Bounds on the spin states of a linear bridge between formally t₂g³ and t₂g⁴ ions

The cluster has eight orbitals and 11 electrons, with model parameters in eV:
- ion A: orbitals xz, yz and xy at ε = −2, with yz raised by 0.5; U = 3, J = 0.5
- ligand L: orbitals x and y at ε = 0; no interaction
- ion B: orbitals xz, yz and xy at ε = −3.5, with yz raised by 0.5; U = 3, J = 0.5
Each atom has Σ εᵢnᵢ + U Σ nᵢ↑nᵢ↓, plus Kanamori's (U − 5J/2)nᵢnⱼ − 2J Sᵢ·Sⱼ + J(c†ᵢ↑c†ᵢ↓cⱼ↓cⱼ↑ + h.c.) for each pair of its orbitals. The hopping −t Σσ (c†ᵢσ cⱼσ + h.c.) has t = 0.4 for A(xz)–L(x), A(yz)–L(y), B(xz)–L(x) and B(yz)–L(y).

E(S) is this finite model's lowest energy with total spin S, measured from −3 eV, the rounded minimum without hopping. Which spin is lowest, and how much of the Hilbert space does a proof need?

Bounds are rounded outwards (lower ones down, upper ones up, after a tiny safety margin that can shift even round values). Unless stated otherwise, differences and percentages come from the printed numbers, and those marked ≤ are rounded up.

Write n(s) for an atom with n electrons and spin s. The atomic multiplets used below are
- A: 2(1) at −2.5 and −2; 3(3/2) at −1; 3(1/2) at 0.5; 4(1) at 4 and 4.5
- L: 0 for any filling
- B: 3(1/2) at −4.207, −4 and −3; 4(1) at −2; 4(0) at −1; 5(1/2) at 3 and 3.5

Sort the states of spin S into classes by the multiplet on each atom. If a state's parts have lengths xₖ, then ⟨H⟩ ≥ Σ fₖxₖ² − 2Σ τₖₗxₖxₗ, where fₖ is class k's atomic energy and τₖₗ, for l < k, is the norm of the hopping between two classes. So this comparison matrix's lowest eigenvalue bounds E(S) from below. H also conserves the parity of the electron count in each of {A(xz), L(x), B(xz)}, {A(yz), L(y), B(yz)}, A(xy) and B(xy), so each parity sector can have its own matrix, and E(S) is at least the least of their bounds. Numerically a lowest state lies in (even, even, odd, even) for S = 1/2, 3/2 and 5/2. There the matrix has 92 classes for S = 1/2, 53 classes for S = 3/2 and nine classes for S = 5/2, of which the table lists the main ones.

class | A L B | f | τ to earlier rows, S = 1/2 | τ to earlier rows, S = 3/2 | τ to earlier rows, S = 5/2 | x² at the bound, S = 1/2 | true weight
1 | 3(3/2) 4(0) 4(1) | 0 | – | – | – | 0.973 | 0.976
2 | 3(3/2) 4(0) 4(0) | 1 | no such state | – | no such state | – | –
3 | 3(1/2) 4(0) 4(1) | 1.5 | – | – | no such state | 0.002 | <10⁻⁵
4 | 4(1) 4(0) 3(1/2) | 3 | – | – | no such state | 0.00009 | 0.00007
5 | 4(1) 4(0) 3(1/2) | 3.293 | – | – | no such state | 0.0001 | 0.00009
6 | 2(1) 4(0) 5(1/2) | −2.5 + 3.5 + 3 = 4 | – | – | no such state | 0.00007 | 0.00007
7 | 2(1) 4(0) 5(1/2) | −2 + 3 + 3 = 4 | – | – | no such state | 0.00009 | 0.00008
8 | 4(1) 4(0) 3(1/2) | 4 | – | – | no such state | 0.00005 | 0.00004
9 | 3(3/2) 3(1/2) 5(1/2) | 5 | 0.400 to 1, 0.462 to 7 | 0.400 to 1, 0.400 to 2, 0.462 to 7 | 0.400 to 1 | 0.006 | 0.006
10 | 4(1) 3(1/2) 4(1) | 5 | 0.400 to 1, 0.400 to 3, 0.346 to 4, 0.346 to 8 | 0.400 to 1, 0.400 to 3, 0.346 to 4, 0.346 to 8 | 0.400 to 1 | 0.007 | 0.007
11 | 3(3/2) 3(1/2) 5(1/2) | 5.5 | 0.400 to 1, 0.462 to 6 | 0.400 to 1, 0.400 to 2, 0.462 to 6 | 0.400 to 1 | 0.005 | 0.005
12 | 4(1) 3(1/2) 4(1) | 5.5 | 0.400 to 1, 0.400 to 3, 0.453 to 5 | 0.400 to 1, 0.400 to 3, 0.453 to 5 | 0.400 to 1 | 0.006 | 0.005
13 | 4(1) 2(0) 5(1/2) | 10 | 0.462 to 9, 0.490 to 10 | 0.462 to 9, 0.490 to 10 | no such state | 0.00006 | 0.00005
14 | 4(1) 2(0) 5(1/2) | 11 | 0.462 to 11, 0.490 to 12 | 0.462 to 11, 0.490 to 12 | no such state | 0.00004 | 0.00004
the rest | … | … | … | … | … | 0.0003 | 0.0001

With their entries unrounded, the whole matrices' lowest eigenvalues are at least −0.12632, −0.13069 and −0.12070. Next, keep all states below a cut in f. Alone they give an upper bound. Keeping their coupling to the rest, whose own block is replaced by floors from its comparison matrix, gives a lower bound. For S = 1/2 the cuts keep 3, 50, 217, 517 and 876 of 1008 states. The last row is a verified diagonalization, and the others took 8.8 s in all.

method | E(1/2) | E(3/2) | E(5/2)
classes by charge alone | ≥ −0.16943 | ≥ −0.16789 | ≥ −0.12923
classes by multiplet | ≥ −0.13820 | ≥ −0.15037 | ≥ −0.12420
classes by multiplet and parity | ≥ −0.12632 | ≥ −0.13069 | ≥ −0.12070
cut at 1 eV | [−0.127, 0.001] | [−0.131, 0.001] | [−0.121, 0.001]
cut at 3 eV | [−0.127, 0.001] | [−0.131, 0.001] | [−0.121, 0.001]
cut at 6 eV | [−0.12485, −0.12068] | [−0.12368, −0.12022] | [−0.12070, −0.11945]
cut at 10 eV | [−0.12335, −0.12069] | [−0.12232, −0.12023] | [−0.12070, −0.11945]
cut at 16 eV | [−0.12296, −0.12293] | [−0.12211, −0.12209] | [−0.12070, −0.12069]
all states | [−0.122952, −0.122951] | [−0.122106, −0.122105] | [−0.120698, −0.120697]

For S = 1/2 the multiplet bound in the sector shown misses the last row's upper end by 0.003369 eV, or 2.7% of |E(1/2)|, which measures the gain from hopping. Making the true state's couplings between classes all negative accounts for 0.3% of the unrounded slack; that part is interference around loops of classes. The ground state is a doublet, and the quartet is 0.845 to 0.847 meV higher. Given its upper bound, the rows down to the cut at 10 eV already exclude the other spins shown. Comparing the bounds by multiplet and parity with each other would wrongly favour S = 3/2. Successive intervals from S = 1/2 are in the ratio 1 : 1.66, where a Heisenberg coupling gives 1 : 5/3 and pure double exchange gives equal ones.

With every hopping scaled, the bound by multiplet and parity and a numerical eigenvector give these brackets.

factor | E(1/2) | E(3/2) | E(5/2) | width/|E(1/2)|
0.25 | [−0.00766, −0.00763] | [−0.00767, −0.00763] | [−0.00764, −0.00763] | ≤0.40%
0.5 | [−0.03080, −0.03059] | [−0.03107, −0.03054] | [−0.03046, −0.03045] | 0.69%
1.5 | [−0.298, −0.278] | [−0.320, −0.274] | [−0.26763, −0.26762] | 7.2%
2 | [−0.571, −0.500] | [−0.628, −0.487] | [−0.46662, −0.46661] | 14%